Handy–Bessis bounds for the potential 1/r⁴ + 8/r³ − 1/r + 5r² + 2r³ + 0.1r⁴ (four dimensions, ℓ = 0)

A particle in four dimensions has H = ½p² + V(r), with V = 1/r⁴ + 8/r³ − 1/r + 5r² + 2r³ + 0.1r⁴ and ħ = m = 1. Its angular momentum is ℓ = 0. Bound the lowest level of this sector, E₀.

Bounds, including derived ones, are rounded outwards (lower ones down, upper ones up). Widths come from the printed numbers.

The reduced radial function u obeys −0.5u″ + Uu = Eu, with U = r⁻⁴ + 8r⁻³ + 0.375r⁻² − r⁻¹ + 5r² + 2r³ + 0.1r⁴, and vanishes at the origin faster than any power. The lowest state has no node, so μₜ = ∫rᵗu dr are the moments of a positive measure. For a test function h, (H − E)h = R with
  R = −0.5h″ + (0.1r⁴ + 2r³ + 5r² − r⁻¹ + 0.375r⁻² + 8r⁻³ + r⁻⁴ − E)h.
At E = E₀, ∫Ru dr = 0. Taking h = rᵗ for any integer t gives
  0.1μₜ₊₄ + 2μₜ₊₃ + 5μₜ₊₂ − Eμₜ − μₜ₋₁ − 0.125(2t + 1)(2t − 3)μₜ₋₂ + 8μₜ₋₃ + μₜ₋₄ = 0
With μ₀ = 1, in terms of E, μ₁, μ₋₁, μ₂, μ₋₂, μ₃, μ₋₃ and μ₄,
  μ₋₄ = E + μ₋₁ − 5μ₂ − 0.375μ₋₂ − 2μ₃ − 8μ₋₃ − 0.1μ₄
  μ₋₅ = −8E − 5μ₁ − 8μ₋₁ + Eμ₋₁ + 38μ₂ + 4μ₋₂ + 15.9μ₃ + 64.625μ₋₃ + 0.8μ₄
  μ₅ = 10 + 10Eμ₁ − 3.75μ₋₁ − 80μ₋₂ − 50μ₃ − 10μ₋₃ − 20μ₄
  μ₋₆ = (−1600 + 21320E + 12160μ₁ + 21320μ₋₁ − 2560Eμ₋₁ − 101512μ₂ − 10555μ₋₂ + 320Eμ₋₂ − 42384μ₃ − 171840μ₋₃ − 2132μ₄)/320

Their Hankel matrix must be positive, also when weighted by r. Where that fails, some h has R > 0, which the integral above forbids at E₀. At E = 18,
  h = 7r² − 39r + 81.2 − 79.5r⁻¹ + 40r⁻² − 10r⁻³ + r⁻⁴
  h″ = 14 − 159r⁻³ + 240r⁻⁴ − 120r⁻⁵ + 20r⁻⁶
  R = 0.7r⁶ + 10.1r⁵ − 34.88r⁴ − 40.55r³ + 125r² + 376.5r − 1246.875 + 1343.175r⁻¹ − 910.05r⁻² + 800.2875r⁻³ − 667.8r⁻⁴ + 295.75r⁻⁵ − 49.625r⁻⁶ − 2r⁻⁷ + r⁻⁸
R is positive for r > 0, with minimum 0.056 at r ≈ 1.17. As h > 0 too, the local energy E + R/h exceeds E, and E₀ > 18 (Barta).
At E = 24,
  h = 6r³ − 56.4r² + 209.4r − 393.41 + 406.1r⁻¹ − 239.4r⁻² + 80r⁻³ − 14r⁻⁴ + r⁻⁵
  h″ = 36r − 112.8 + 812.2r⁻³ − 1436.4r⁻⁴ + 960r⁻⁵ − 280r⁻⁶ + 30r⁻⁷
  R = 0.6r⁷ + 6.36r⁶ − 61.86r⁵ + 97.459r⁴ + 156.79r³ + 168.81r² − 3425.25r + 8277.29 − 9347.565r⁻¹ + 6742.77125r⁻² − 4867.2925r⁻³ + 3739.815r⁻⁴ − 1969.1r⁻⁵ + 534.35r⁻⁶ − 46.625r⁻⁷ − 6r⁻⁸ + r⁻⁹
R is positive for r > 0, with minimum 0.066 at r ≈ 0.857. Here h changes sign at r ≈ 0.716 and 1.86. Kept only where h < 0, so that hR < 0, the test function is a trial state of energy below E, so E₀ < 24.
The table has the best bounds found as more moments are used, each with an exactly checked h. Diagonalization guides the search for E. The interval's width is relative to the first excitation energy in this sector, E₁ − E₀ ≈ 9.95.

moments | matrix size | E₀ | width | seconds
r⁻⁵ to r³ | 5 | ≥ 14.1 | — | 0.02
r⁻⁶ to r⁴ | 6 | ≥ 15.5 | — | 0.03
r⁻⁷ to r⁵ | 7 | ≥ 15.9 | — | 0.04
r⁻⁸ to r⁶ | 8 | [18.4, 69.9] | 5.2 | 0.07
r⁻⁹ to r⁷ | 9 | [18.7, 23.1] | 0.44 | 0.06
r⁻¹¹ to r⁹ | 11 | [19.83, 20.7] | 0.087 | 0.09
r⁻¹³ to r¹¹ | 13 | [19.91, 20.086] | 0.018 | 0.1
r⁻¹⁵ to r¹³ | 15 | [20.022, 20.052] | 0.0030 | 0.2
r⁻¹⁷ to r¹⁵ | 17 | [20.0362, 20.0406] | 4.4×10⁻⁴ | 0.3
r⁻²¹ to r¹⁹ | 21 | [20.03729, 20.03743] | 1.4×10⁻⁵ | 0.6

With moments from r⁻¹¹ to r⁹: without the matrix weighted by r, only E₀ ≥ 14.9 is found.

Let E* be the lowest level for ℓ = 1. With test functions h,
  R = −0.5h″ + (0.1r⁴ + 2r³ + 5r² − r⁻¹ + 1.875r⁻² + 8r⁻³ + r⁻⁴ − E)h
  0.1μₜ₊₄ + 2μₜ₊₃ + 5μₜ₊₂ − Eμₜ − μₜ₋₁ − 0.125(2t + 3)(2t − 5)μₜ₋₂ + 8μₜ₋₃ + μₜ₋₄ = 0
  μ₋₄ = E + μ₋₁ − 5μ₂ − 1.875μ₋₂ − 2μ₃ − 8μ₋₃ − 0.1μ₄
  μ₋₅ = −8E − 5μ₁ − 8μ₋₁ + Eμ₋₁ + 38μ₂ + 16μ₋₂ + 15.9μ₃ + 63.125μ₋₃ + 0.8μ₄
  μ₅ = 10 + 10Eμ₁ − 18.75μ₋₁ − 80μ₋₂ − 50μ₃ − 10μ₋₃ − 20μ₄
At E = 19,
  h = 7r² − 39r + 81.2 − 79.5r⁻¹ + 40r⁻² − 10r⁻³ + r⁻⁴
  h″ = 14 − 159r⁻³ + 240r⁻⁴ − 120r⁻⁵ + 20r⁻⁶
  R = 0.7r⁶ + 10.1r⁵ − 34.88r⁴ − 40.55r³ + 118r² + 415.5r − 1317.575 + 1364.175r⁻¹ − 828.25r⁻² + 691.0375r⁻³ − 608.8r⁻⁴ + 280.75r⁻⁵ − 48.125r⁻⁶ − 2r⁻⁷ + r⁻⁸
R is positive for r > 0, with minimum 0.10 at r ≈ 1.20. Also h > 0, so E* > 19.
Moments from r⁻²¹ to r¹⁹ put E* in [21.21856, 21.21871], and E* − E₀ in [1.18113, 1.18142].